Order of two Bloch levels at Γ in a tetragonal lattice with space group P4₃2₁2

A particle in the infinite continuum has H = −∇² + V, with

V = 1.5 C₁ − 1.5 C₂
C₁ = sin(x + y) cos z + sin(x − y) sin z
C₂ = sin(2x + y) sin z − sin(2x − y) cos z − sin(x + 2y) sin z + sin(x − 2y) cos z

The coordinates are the phases bᵢ·r of the cell's reciprocal basis, so ∇² = ∂x² + ∂y² + 1.5∂z², with energies in units of ħ²b₁²/2m. Reciprocal vectors G = (h, j, l) have integer entries, and |G|² = h² + j² + 1.5l².

At Bloch vector k = (0, 0, 0), sector A is odd under (x, y, z) → (−x + π, y + π, −z + 3π/2) and (y + π, −x + π, z + π/2). Sector B is odd under (−x, −y, z + π) and (−y, −x, −z + π). Bound their lowest levels, E_A and E_B, and Δ = E_B − E_A.

Bounds are rounded outwards (lower ones down, upper ones up), and each term in a sum's upper bound is rounded up. Percentages, and bounds on Δ for this V, come from the printed numbers.

Term by term V ≥ −(1.5×2 + 1.5×4) = −9, and subdividing the cell proves V ≥ v = −4.14.

Sector A has symmetrized waves of kinetic energy 1, 2, 2.5, …, of which five are needed.

function | kinetic energy t | mean square
f₁ = cos x + cos y | 1 | 1
f₂ = sin x cos z + sin x sin z + sin y cos z − sin y sin z | 2.5 | 1
f₃ = sin 2x cos z − sin 2x sin z + sin 2y cos z + sin 2y sin z | 5.5 | 1
f₄ = sin(2x + y) cos z + sin(2x − y) sin z + sin(x + 2y) cos z + sin(x − 2y) sin z | 6.5 | 1
f₅ = sin(3x + y) sin z − sin(3x − y) cos z − sin(x + 3y) sin z + sin(x − 3y) cos z | 11.5 | 1

C₁f₁ = (1/2) f₂ + (1/2) f₄
C₂f₁ = −(1/2) f₃ + (1/2) f₅
Vf₁ = 0.75 f₂ + 0.75 f₃ + 0.75 f₄ − 0.75 f₅

So f₁ has energy θ = 1, and squared couplings (after normalization) w₂ = 0.75² = 0.5625, w₃ = 0.75² = 0.5625, w₄ = 0.75² = 0.5625 and w₅ = 0.75² = 0.5625. W = V − v is nonnegative with mean 4.14 in f₁, so Cauchy–Schwarz gives W ≥ |Wf₁⟩⟨Wf₁|/⟨f₁, Wf₁⟩ (Aronszajn). This rank-one term lifts the lowest level of −∇² + v from −3.14 to at least E, for any E between that and the next level, −2.14, at which Σ w/(t + v − E) ≤ 4.14²/(E + 3.14) − 4.14. At E = −2.15 the left side is 0.5625/0.51 + 0.5625/3.51 + 0.5625/4.51 + 0.5625/9.51 ≤ 1.103 + 0.161 + 0.125 + 0.060 = 1.449 and the right is at least 13.172, so E_A ≥ −2.15. V averages 0 in f₂, so f₁ + u f₂ has energy (1 + 1.5 u + 2.5 u²)/(1 + u²), and u = −0.41 gives E_A ≤ 0.69.

Sector B starts at t = 1, 1.5, 2, …, of which eleven are needed.

function | t | mean square
g₁ = sin x + sin y | 1 | 1
g₂ = cos x cos z + cos y cos z | 2.5 | 1/2
g₃ = cos x sin z − cos y sin z | 2.5 | 1/2
g₄ = cos(x − y) cos z | 3.5 | 1/4
g₅ = cos 2x cos z + cos 2y cos z | 5.5 | 1/2
g₆ = cos 2x sin z − cos 2y sin z | 5.5 | 1/2
g₇ = cos(2x + y) cos z + cos(x + 2y) cos z | 6.5 | 1/2
g₈ = cos(2x − y) sin z − cos(x − 2y) sin z | 6.5 | 1/2
g₉ = cos(2x − 2y) cos z | 9.5 | 1/4
g₁₀ = cos(3x + y) sin z − cos(x + 3y) sin z | 11.5 | 1/2
g₁₁ = cos(3x − y) cos z + cos(x − 3y) cos z | 11.5 | 1/2

C₁g₁ = (1/2) g₂ − (1/2) g₃ − (1/2) g₇ − (1/2) g₈
C₂g₁ = −g₄ + (1/2) g₅ + (1/2) g₆ − g₉ − (1/2) g₁₀ + (1/2) g₁₁
Vg₁ = 0.75 g₂ − 0.75 g₃ + 1.5 g₄ − 0.75 g₅ − 0.75 g₆ − 0.75 g₇ − 0.75 g₈ + 1.5 g₉ + 0.75 g₁₀ − 0.75 g₁₁

Here θ = 1, and w₂ = 0.75²/2 = 0.28125, w₃ = 0.75²/2 = 0.28125, w₄ = 1.5²/4 = 0.5625, w₅ = 0.75²/2 = 0.28125, w₆ = 0.75²/2 = 0.28125, w₇ = 0.75²/2 = 0.28125, w₈ = 0.75²/2 = 0.28125, w₉ = 1.5²/4 = 0.5625, w₁₀ = 0.75²/2 = 0.28125 and w₁₁ = 0.75²/2 = 0.28125. Now W has mean 4.14, and E = −2.65 lies between −3.14 and −2.64. The sum is 0.5625/1.01 + 0.5625/2.01 + 0.5625/4.01 + 0.5625/5.01 + 0.5625/8.01 + 0.5625/10.01 ≤ 0.557 + 0.280 + 0.141 + 0.113 + 0.071 + 0.057 = 1.219, against 4.14²/0.49 − 4.14 ≥ 30.838, so E_B ≥ −2.65. V averages 0 in g₄, so g₁ + u g₄ has energy (1 + 0.75 u + 0.875 u²)/(1 + 0.25 u²), and u = −0.55 gives E_B ≤ 0.80.

So far −3.34 ≤ Δ ≤ 2.95, which leaves the order open. Now let P project on a sector's n functions of least kinetic energy, listed above or not. Ritz's upper bound ignores the rest. Schur's lower bound keeps the couplings to them, but lowers V to −4.14 among them. Aronszajn's lowers W = V + 4.14 ≥ 0 to WP(PWP)⁻¹PW, and also bounds the second level, which Temple's inequality needs.

sector | n | Ritz (upper) | Schur | Aronszajn | Temple | (upper − best lower)/splitting | time
A | 1 | 1.00 | −2.15 | −2.15 | no bound | 2356% | 4 ms
A | 3 | 0.62 | −0.65 | −0.65 | no bound | 950% | 4 ms
A | 7 | 0.46 | 0.07 | 0.12 | −2.00 | 254% | 5 ms
A | 16 | 0.36 | 0.23 | 0.24 | −0.58 | 90% | 5 ms
A | 38 | 0.2739 | 0.2700 | 0.2702 | 0.2145 | 2.8% | 10 ms
A | 84 | 0.270849 | 0.270768 | 0.270770 | 0.268556 | 0.059% | 23 ms
A | 187 | 0.27077742 | 0.27077719 | 0.27077719 | 0.27076648 | 0.00017% | 92 ms
B | 1 | 1.00 | −2.65 | −2.65 | no bound | 2730% | 4 ms
B | 3 | 0.96 | −2.03 | −1.74 | no bound | 2019% | 4 ms
B | 7 | 0.48 | −0.58 | −0.29 | no bound | 576% | 5 ms
B | 16 | 0.28 | 0.05 | 0.07 | −12.44 | 157% | 6 ms
B | 38 | 0.162 | 0.128 | 0.130 | −0.995 | 24% | 12 ms
B | 87 | 0.1393 | 0.1366 | 0.1367 | −0.0131 | 1.9% | 31 ms
B | 193 | 0.137107 | 0.137072 | 0.137073 | 0.133565 | 0.025% | 0.1 s
B | 273 | 0.1370789 | 0.1370759 | 0.1370760 | 0.1366983 | 0.0022% | 0.2 s

Hence −0.13370142 ≤ Δ ≤ −0.13369829, and B is lower. Among all the levels at this k (uncertified), E_A is band 5 and E_B is shared by bands 3 and 4.

First-order perturbation theory gives Δ = 0, missing the splitting. Second order gives 1 − 0.5625/1.5 − 0.5625/4.5 − 0.5625/5.5 − 0.5625/10.5 ≈ 0.344 for A, which is provably too high, by about 55% of |Δ|. For B it gives 1 − 0.5625/1.5 − 0.5625/2.5 − 0.5625/4.5 − 0.5625/5.5 − 0.5625/8.5 − 0.5625/10.5 ≈ 0.053, which is provably too low, by about 63% of |Δ|.

With λV in place of V, the two unrounded second-order sums predict Δ ≈ −0.2912 λ².

λ | predicted | certified Δ
−1 | −0.291 | [−0.134, −0.133]
0.25 | −0.0182 | [−0.0172, −0.0171]
0.5 | −0.0728 | [−0.0581, −0.0580]
1 | −0.291 | [−0.134, −0.133]
2 | −1.16 | [−0.187, −0.186]
4 | −4.66 | [−0.210, −0.205]